A Landau-level droplet of ten bosons at L = 14 with V₀, V₂ and V₄ repulsion: bounds from smaller clusters

Ten bosons in the plane are restricted to one Landau level, with orbitals of angular momentum 0, 1, 2, … and total angular momentum L = 14, which leaves 128 states. A pair of relative angular momentum m (even) has the energy V_m = 1 at m = 0, 0.5 at m = 2, 0.25 at m = 4 and 0 beyond. Bound the least interaction energy E.

Bounds are rounded outwards (lower ones down, upper ones up), the certificate's constant down, and the first term of each S(x) up. Gaps come from the printed numbers.

The energy is Σ V_m n_m, where n_m ≥ 0 is the mean number of pairs with that m, so conditions on the n_m bound it from below. The m of the 45 pairs sum to 10/2 times the part of L that isn't in the centre of mass, so Σ m n_m ≤ 10·14/2 = 70, a mean m ≤ 14/9. The optimum, on the convex hull of V_m, is n₀ = 10 and n₂ = 35, with V₀ = 1 and V₂ = 0.5, so E ≥ 10·1 + 35·0.5 → 27.50.

The guiding-centre structure factor at wave number √x is a mean square. Averaged over directions, that says S(x) = 5 exp(x/2) + Σ n_m L_m(x) ≥ 0, with Laguerre's L_m. With the first term rounded up, that optimum has S(1.5) ≈ 10.59 + 10·1.000 + 35·(−0.875) ≈ −10.0. Imposing it at 19 points up to x = 5 gives 28.49, at n₀ ≈ 13.97, n₂ ≈ 29.04 and n₆ ≈ 1.99 (rounded afterwards). The rounded certificate is V_m ≥ 0.8999 − 0.157 m + 0.099 L_m(1.5) for m = 0, 2, …, 14, so E ≥ 45·0.8999 − 0.157·70 − 0.099·10.59 ≥ 28.45. The unrounded certificate, which isn't printed, proves the stronger 28.49.

Clusters give another bound. Let e_k(M) be the least energy of k particles with angular momentum M. Any k of the ten have the same energy per pair as the whole, and a mean internal M ≤ 14(k − 1)/9, so the lower convex hull of e_k over all M ≤ 14 bounds that energy. Only M near the mean are listed, but the hull also takes in the others, bounded by diagonalization or by the hull for k − 1.
k = 3, mean M ≤ 28/9: for M = 0 to 8, e₃ ≥ 3, 3, 2.25, 1.875, 1.7812, 1.5468, 1.125, 1.1249, 0.8437. The one internal state at M = 3 has (3 V₀ + 9 V₂)/4. The hull rests on M = 3 and 6, so E ≥ (45/3)·[(26/27)·1.875 + (1/27)·1.125] ≥ 27.70.
k = 4, mean M ≤ 14/3: for M = 0 to 9, e₄ ≥ 6, 5.9999, 5, 4.5, 4, 3.9999, 3.3454, 3.0937, 2.683, 2.4776. The hull rests on M = 4 and 8, so E ≥ (45/6)·[(5/6)·4 + (1/6)·2.683] ≥ 28.35.
k = 5, mean M ≤ 56/9: for M = 2 to 11, e₅ ≥ 8.75, 8.125, 7.5, 6.875, 6.5783, 6.1992, 5.6017, 5.2526, 4.8575, 4.608. The hull rests on M = 5 and 8, so E ≥ (45/10)·[(16/27)·6.875 + (11/27)·5.6017] ≥ 28.60.
k = 6, mean M ≤ 70/9: for M = 3 to 12, e₆ ≥ 12.75, 12, 11.25, 10.5, 10.3422, 9.5589, 9.022, 8.4837, 8.1176, 7.5616. The hull rests on M = 6 and 10, so E ≥ (45/15)·[(5/9)·10.5 + (4/9)·8.4837] ≥ 28.81.
k = 7, mean M ≤ 28/3: for M = 5 to 14, e₇ ≥ 16.625, 15.75, 14.875, 14.5311, 13.8513, 13.1247, 12.5534, 11.9673, 11.594, 10.8831. The hull rests on M = 7 and 10, so E ≥ (45/21)·[(2/9)·14.875 + (7/9)·13.1247] ≥ 28.95.
k = 8, mean M ≤ 98/9: for M = 6 to 14, e₈ ≥ 22, 21, 20, 19.705, 18.8155, 18.0283, 17.3235, 16.7537, 16.0104. The hull rests on M = 8 and 12, so E ≥ (45/28)·[(5/18)·20 + (13/18)·17.3235] ≥ 29.03.

From above, the best single configuration, in the orbitals 1⁹ 5¹ (exponents are occupations), has n₀, n₂, …, n₁₄ ≈ 19.69, 20.81, 2.81, 1.69, 0, 0, 0, 0 and, from all its unrounded n_m, E ≤ 30.80. Diagonalization gives 16.65, 23.82, 2.45, 2.05, 0.03, 0.0001, 8×10⁻⁷, 3×10⁻⁹ and E ≤ 29.18.
bound | largest matrix | E ≥ | gap/29.18 | time
pairs | 1 | 27.50 | 5.8% | –
pairs and S(x) | 1 | 28.49 | 2.4% | 2 ms
k = 3 | 10 | 27.70 | 5.1% | 10 ms
k = 4 | 23 | 28.35 | 2.8% | 10 ms
k = 5 | 37 | 28.60 | 2.0% | 10 ms
k = 6 | 90 | 28.81 | 1.3% | 20 ms
k = 7 | 105 | 28.95 | 0.79% | 20 ms
k = 8 | 116 | 29.03 | 0.51% | 20 ms

For L = 11 to 16, the best of these methods, rerun at each L, put E in [31.55, 32.18], [30.70, 31.09], [29.87, 30.06], [29.03, 29.18], [28.19, 28.42], [27.37, 27.52]. So it falls strictly on reaching L = 12, 13, 14, 15 and 16, where the lowest state can't be a centre-of-mass excitation.